Pairing of 23 active neutrons in the orbits above ²⁰⁸Pb: quasi-spin bounds

Above a frozen core, the model keeps four levels (g9/2, i11/2, j15/2, d5/2) at ε = 0, 0.8, 1.4, 1.6 MeV, with room for 5, 6, 8, 3 time-reversed pairs. Of the 23 neutrons, one in g9/2 stays unpaired (seniority 1), and its fixed energy 0 is left out. With p_j pairs in level j, and S₊ = Σ S_j₊ creating a pair in any state,
H = 1.6 p₂ + 2.8 p₃ + 3.2 p₄ − G S₊S₋, G = 0.04 MeV.
Bound the lowest energy E in this sector.

Bounds are rounded outwards (lower ones down, upper ones up), and the terms that go into them to the safe side. Gaps come from the printed numbers, unless stated otherwise.

Blocking leaves Ω = 4, 6, 8, 3 places for 11 pairs. The levels are quasi-spins 2, 3, 4, 3/2, with S_j₊S_j₋ = p_j(Ω_j − p_j + 1). The Fermi sea p = (4, 6, 1, 0) gives E ≤ 12.4 − 0.04·(4·1 + 6·1 + 1·8) = 11.68. The total quasi-spin is ≤ 21/2, so its Casimir gives S₊S₋ ≤ 11·11 = 121 and E ≥ 12.4 − 0.04·121 = 7.56. The state φ that attains 121 fills each level to 11/21, and has energy (11/21)·41.6 − 4.84 ≤ 16.951.

Schur complement. The state φ draws 11 of 21 places without replacement, so its energy variance is (11·10/20)·[108.8/21 − (41.6/21)²] ≤ 6.9123. Orthogonal to φ the quasi-spin is ≤ 19/2, so S₊S₋ ≤ 10·10 and H ≥ 12.4 − 0.04·100 = 8.4. With φ's energy rounded down, the lower root of (16.9504 − E)(8.4 − E) = 6.9123 gives E ≥ 7.656.

Pair vibrations (RPA). Close the lowest two levels, with ten pairs and energy 9.6. Let b = S_j₋/√Ω_j above and S_j₊/√Ω_j below. Then b†b is at most the number of excitations and [b, b†] ≤ 1, so Bogoliubov's sum of squares for true bosons, if stable, still bounds H from below. Give the bosons the coupling 0.035, and bound the other 0.005 of G by the Casimir. The modes solve
4/z + 6/(z − 1.6) + 8/(2.8 − z) + 3/(3.2 − z) = 1/0.035.
At z = 2.2399 the left side is at most 1.7858 + 9.3765 + 14.2832 + 3.1247 < 1/0.035, so this chemical potential is stable, and the roots below that are ≤ 0.1395 and 2.0492. Their shifts from the closed levels give the zero-point energy, and the extra pair counts at the chemical potential, so E ≥ 9.6 + 2.2399 − (0.1395 − 0) − (2.0492 − 1.6) − 0.005·121 ≥ 10.646.

Barta. No off-diagonal element of H is positive, so E is at least the least local energy Hψ/ψ of any ψ > 0. With the amplitude Π x_j^p_j on each placement of the 11 pairs, Hψ/ψ = Σ 2ε_j p_j − G[11 + (Σ p_j/x_j)(Σ (Ω_j − p_j) x_j)]. For x = 1, 0.788, 0.199, 0.154, the five lowest of the 126 fillings p and the highest are
(4, 0, 7, 0): 19.6 − 0.04·(11 + 39.1759·5.389) ≥ 10.715
(0, 0, 8, 3): 32 − 0.04·(11 + 59.6816·8.728) ≥ 10.723
(4, 6, 1, 0): 12.4 − 0.04·(11 + 16.6394·1.855) ≥ 10.725
(4, 0, 6, 1): 20 − 0.04·(11 + 40.6443·5.434) ≥ 10.725
(4, 0, 4, 3): 20.8 − 0.04·(11 + 43.5811·5.524) ≥ 10.730
(0, 6, 2, 3): 24.8 − 0.04·(11 + 37.145·5.194) ≥ 16.642
So E ≥ 10.715.

Two-level pieces. Write H as a sum of three pieces, each with one step of the spectrum and a share of G, so that E is at least the sum of their minima. With q pairs above level k, a piece is tridiagonal in q, for two quasi-spins that Perron–Frobenius makes maximal.
k | piece | quasi-spins | q | lowest ≥
1 | 1.6 q − 0.0004 S₊S₋ | 2, 17/2 | 7 to 11 | 11.1675
2 | 1.2 q − 0.0392 S₊S₋ | 5, 11/2 | 1 to 11 | −0.2057
3 | 0.4 q − 0.0004 S₊S₋ | 9, 3/2 | 0 to 3 | −0.0354
Piece 1 has diagonal (11.1676, 12.7656, 14.3652, 15.9664, 17.5692) and off-diagonal −0.0004·(√320, √486, √480, √308). Shifted by −11.1675, its pivots are 0.000100, 1.09, 3.20, 4.80, 6.4 > 0.
Piece 3 has diagonal (−0.0352, 0.3628, 0.7624, 1.1636) and off-diagonal −0.0004·(√264, √360, √270). Shifted by 0.0354, its pivots are 0.000200, 0.187, 0.797, 1.2 > 0.
Summing all three, E ≥ 10.926.

The projected BCS state (S₁₊ + 0.39 S₂₊ + 0.054 S₃₊ + 0.033 S₄₊)¹¹|blocked⟩/11! has a squared norm of about 5.24×10⁻⁷, the t¹¹ coefficient of (1 + t)⁴ (1 + 0.1521 t)⁶ (1 + 0.002916 t)⁸ (1 + 0.001089 t)³. It has ⟨p⟩ ≈ 3.96, 5.62, 1.24, 0.182 and, from unrounded values, Σ 2ε_j⟨p_j⟩ ≤ 13.03967 and ⟨S₊S₋⟩ ≥ 43.74226, so E ≤ 13.03967 − 0.04·43.74226 ≤ 11.2900. Barta's least and greatest local energies Hψ/ψ for a converged ψ > 0 (126 components, 10 ms) give 11.2810 ≤ E ≤ 11.2811, with ⟨p⟩ ≈ 3.96, 5.62, 1.24, 0.177. That upper bound is a gain of 0.3989 MeV on the sea, of which this projected state misses 2.2%.

The column G = 0.04 gives the gap from each lower bound above to 11.2811, as a share of that gain. The other two use their own gains, and retuned, unrounded bounds.
method | G = 0.01 | G = 0.04 | G = 0.16 | time
Casimir | 5716% | 933% | 82% | <1 ms
Schur | 8481% | 909% | 56% | <1 ms
bosons | 11% | 159% | 48% | 60 ms
Barta | 327% | 142% | 8.6% | 40 ms
two-level pieces | 180% | 89% | 9.2% | 50 ms